The best order of 6 unequal ions in a linear harmonic trap

6 classical particles move on the x axis: 3 of kind A (charge q = 2, trap energy x² − 0.2x) and 3 of kind B (charge q = 3, trap energy 1.5x² − 0.6x). A pair at distance r adds qq′/r. Find the order in the ground state, and enclose its energy E₀.

Bounds, including the cost of other orders, are rounded outwards (lower ones down, upper ones up), and the closest rival's energy down and its slack up. Percentages come from the printed bounds.

In a fixed order each pair energy is convex in x′ − x, so it lies above its tangent at trial positions, a constant force qq′/r². The particles then decouple. With G the net force on one from the others and the linear term, minimizing kx²/2 − Gx, where k = q, gives E ≥ E_trial − Σ (kx − G)²/(2k) for that whole order. Take AAABBB at −2.78, −1.72, −0.8, 0.22, 1.4, 2.72. For each later particle, a row gives the distance, the pair energy and the force on that particle.
A₁ | 1.06, 3.77358, 3.56 | 1.98, 2.0202, 1.02 | 3, 2, 0.667 | 4.18, 1.43541, 0.343 | 5.5, 1.09091, 0.198
A₂ | 0.92, 4.34783, 4.726 | 1.94, 3.09278, 1.594 | 3.12, 1.92308, 0.616 | 4.44, 1.35135, 0.304
A₃ | 1.02, 5.88235, 5.767 | 2.2, 2.72727, 1.24 | 3.52, 1.70455, 0.484
B₄ | 1.18, 7.62712, 6.464 | 2.5, 3.6, 1.44
B₅ | 1.32, 6.81818, 5.165
particle | G | kx | slack
A₁ | −5.588 | −5.56 | 0.000196
A₂ | −3.48 | −3.44 | 0.000400
A₃ | −1.545 | −1.6 | 0.000756
B₄ | 0.724 | 0.66 | 0.000683
B₅ | 4.098 | 4.2 | 0.00173
B₆ | 8.191 | 8.16 | 0.000160
The rows' pair energies sum to 10.3201 + 10.71504 + 10.31417 + 11.22712 + 6.81818, and the trap adds 23.89300. The minimum for AAABBB is therefore in [73.2836, 73.2877].

trial for AAABBB | lower | upper | gap/E₀
equal spacing 1.1 from −2.95, matched to the equilibrium | 69.0 | 74.1 | 7.0%
equilibrium rounded to 0.1 | 73.07 | 73.31 | 0.33%
equilibrium rounded to 0.01 | 73.2836 | 73.2877 | 0.0056%
equilibrium rounded to 0.001 | 73.287208 | 73.287231 | 3.1×10⁻⁵%

The closest rival, AABBBA, taken at −2.75, −1.67, −0.59, 0.57, 1.77, 2.99, has the unbalanced forces 0.025, −0.062, 0.028, 0.044, −0.075, 0.049, so it can't go below its energy less its slack, 73.531 − 0.004 = 73.527. Certifying all 20 orders at their equilibria, in interval arithmetic, took 0.03 s. The table has the lowest 14 and the highest two.
rank | order | spacings | E, at least
1 | AAABBB | 1.06, 0.92, 1.02, 1.18, 1.32 | 73.287228
2 | AABBBA | 1.08, 1.08, 1.16, 1.20, 1.23 | 73.531
3 | AABABB | 1.07, 1.07, 1.00, 1.03, 1.32 | 73.555
4 | AABBAB | 1.07, 1.08, 1.15, 1.04, 1.16 | 73.666
5 | ABABBA | 1.24, 1.04, 1.01, 1.19, 1.22 | 73.964
6 | ABAABB | 1.24, 1.02, 0.86, 1.02, 1.31 | 74.020
7 | ABABAB | 1.24, 1.03, 1.01, 1.03, 1.16 | 74.104
8 | ABBABA | 1.25, 1.19, 1.00, 1.04, 1.22 | 74.204
9 | ABBBAA | 1.25, 1.20, 1.15, 1.06, 1.06 | 74.281
10 | ABBAAB | 1.25, 1.19, 0.99, 0.89, 1.15 | 74.37
11 | BAABBA | 1.13, 0.89, 1.01, 1.19, 1.22 | 74.70
12 | BAAABB | 1.12, 0.88, 0.86, 1.02, 1.31 | 74.76
13 | BAABAB | 1.12, 0.89, 1.00, 1.03, 1.16 | 74.84
14 | BABABA | 1.14, 1.04, 1.00, 1.04, 1.22 | 74.91
19 | BBAAAB | 1.30, 1.00, 0.85, 0.88, 1.14 | 75.49
20 | BBBAAA | 1.31, 1.16, 0.99, 0.91, 1.05 | 75.58
The first equilibrium's energy is at most 73.287229. So 73.287228 ≤ E₀ ≤ 73.287229, and the ground state is AAABBB. Any other order costs at least 0.24 more, about 0.33% of E₀.